Certified bond orders and charges of 2,1,3-benzothiadiazole in the Pariser–Parr–Pople model

The molecule is C₆H₄N₂S, with the SMILES c1ccc2nsnc2c1. Its nine heavy atoms, numbered in that order, have one π orbital each, and the 10 bonds are 1–2–…–9, 1–9 and 4–8. The Hamiltonian is H = −t Σ hᵢⱼ + Σ εᵢnᵢ + U Σ nᵢ↑nᵢ↓ + Σ Vᵢⱼ(nᵢ − zᵢ)(nⱼ − zⱼ), where hᵢⱼ = Σσ (c†ᵢσ cⱼσ + h.c.) hops along a bond. Here t = 2.4 eV and U = 11.26 eV. The site energy εᵢ is −2 eV on nitrogens 5 and 7, −8 eV on sulfur 6, and 0 elsewhere. The core charge zᵢ is 2 on atom 6, and 1 elsewhere. The geometry is idealized as flat, with bonds of 1.4 Å and regular rings. The last sum has each pair of atoms once. At r Å apart, Vᵢⱼ is Ohno's form U/√(1 + (Ur/14.4)²) rounded to 0.01 eV, which at the shortest distances gives 7.59 eV at 1.40 Å, 5.54 eV at 2.265 Å and 5.25 eV at 2.425 Å.

Consider the lowest state of this finite lattice model with 10 π electrons and total spin S = Sᶻ = 0, or the equal mixture if there are several. We bound its expectation values of 12 local operators X, such as h₁₉, n₅, n₆↑n₆↓ and S₁·S₉. A bond's order is ⟨hᵢⱼ⟩/2.

Bounds are rounded outwards (lower ones down, upper ones up, after a tiny safety margin that can shift even round values). Ratios and percentages come from the printed numbers.

The Hückel levels are −9.689, −5.123, −3.549, −3.065, −1.676, 0.340, 2.737, 2.902 and 5.123 eV, so 10 free electrons close a shell below a gap of 2.016 eV. Atom by atom, the frontier orbitals are (0.29, −0.29, −0.50, −0.05, 0.40, 0, −0.40, 0.05, 0.50) at −1.676 eV and (0.25, 0.25, −0.28, −0.21, 0.52, −0.30, 0.52, −0.21, −0.28) at 0.340 eV. A Lanczos vector of spin 0 over 15,876 determinants shows that the lowest singlet has ⟨H⟩ ≤ −32.7257 eV, against −31.6791 eV for the best determinant found, a correlation energy of 1.0466 eV. So that singlet's ⟨X⟩ lies between the least and greatest values over all moments that obey its ceiling on ⟨H⟩, make ⟨A†B⟩ a positive semidefinite matrix, and have ⟨A†Z⟩ = 0 for Z = Σnᵢ − 10 and the total Sᶻ and S⁺. They are also invariant under spin rotations and the symmetry (1↔2, 3↔9, 4↔8, 5↔7). A and B run over 1, cᵢσ, nᵢ, nᵢ↑nᵢ↓, cᵢ↑cᵢ↓ and the spins Sᵢ and the families below, together with adjoints, spin-rotated images and i ↔ j.

level | added | moments | ⟨H⟩ ≥ | room under the ceiling | room/correlation energy | seconds for all X
1 | nᵢ↓cᵢ↑ on the 9 atoms | 202 | −36.4920 | 3.7663 | 360% | 3.4
2 | c†c and cc on all 36 pairs (the D, Q and G conditions) | 1110 | −32.9476 | 0.2219 | 21% | 170
3 | Sᶻᵢcⱼ↑ + S⁻ᵢcⱼ↓ on the 10 bonds; nᵢcⱼ↑ on the 10 bonds; c†ⱼ↓cᵢ↑cᵢ↓ on the 10 bonds | 1991 | −32.9252 | 0.1995 | 19% | 340
4 | stationarity conditions, ⟨[H, A†B]⟩ = 0, true of any eigenstate, for A and B of the form cᵢ↑ or nᵢ↓cᵢ↑ | 2043 | −32.9250 | 0.1993 | 19% | 370

Each end of each interval on ⟨X⟩ has its own verified certificate.

X | free electrons | level 1 | level 2 | level 3 | level 4 | symmetry-averaged trial state
h₁₂ | 1.116 | [−0.46, 2.00] | [0.79, 1.49] | [0.815, 1.470] | [0.987, 1.320] | 1.162
h₁₉ | 1.517 | [0.02, 2.00] | [1.08, 1.63] | [1.100, 1.615] | [1.235, 1.494] | 1.402
h₃₄ | 1.010 | [−0.15, 1.92] | [0.78, 1.36] | [0.805, 1.344] | [0.960, 1.193] | 1.079
h₄₅ | 1.362 | [−0.24, 1.76] | [0.62, 1.15] | [0.643, 1.136] | [0.798, 0.988] | 0.892
h₄₈ | 0.881 | [−0.39, 1.95] | [0.79, 1.40] | [0.816, 1.387] | [0.975, 1.233] | 1.145
h₁₉ − h₄₅ | 0.155 | [−1.10, 1.83] | [0.13, 0.82] | [0.156, 0.800] | [0.311, 0.623] | 0.510
n₅ | 1.228 | [0.90, 1.91] | [1.35, 1.61] | [1.359, 1.602] | [1.442, 1.517] | 1.489
n₆ | 1.800 | [0.17, 1.85] | [0.75, 1.22] | [0.763, 1.202] | [0.923, 1.059] | 0.977
n₅↑n₅↓ | 0.377 | [0.06, 0.92] | [0.40, 0.63] | [0.417, 0.626] | [0.468, 0.574] | 0.532
n₆↑n₆↓ | 0.810 | [−0.01, 0.87] | [0.08, 0.34] | [0.086, 0.332] | [0.131, 0.271] | 0.195
S₁·S₉ | −0.216 | [−0.69, 0.69] | [−0.39, −0.15] | [−0.377, −0.162] | [−0.355, −0.184] | −0.267
S₄·S₅ | −0.174 | [−0.61, 0.61] | [−0.188, −0.026] | [−0.180, −0.029] | [−0.165, −0.039] | −0.092

Level 2 proves that bond 1–9 has a higher order than 4–5, that the interaction lowers ⟨n₆↑n₆↓⟩ and that atom 5 has a negative π charge. No level proves that the interaction lowers ⟨S₁·S₉⟩, as in the trial state. Subtracting level 4's intervals of h₁₉ and h₄₅ would give [0.247, 0.696], 1.44 times as wide as bounding the difference itself. Stationarity narrows the intervals by 17% for S₄·S₅ up to 69% for n₅.

A worse trial state raises the ceiling. At level 3 the interval for h₄₅ then grows like this:

ceiling raised by | room | interval | width/√room
0 | 0.1995 | [0.643, 1.136] | 1.1
0.2 | 0.3995 | [0.534, 1.228] | 1.1
0.6 | 0.7995 | [0.377, 1.351] | 1.1
3 | 3.1995 | [−0.179, 1.705] | 1.1

From the first row to the third, the width goes as the room to the power 0.49, near the ½ expected if the least energy at fixed ⟨X⟩ is quadratic in ⟨X⟩.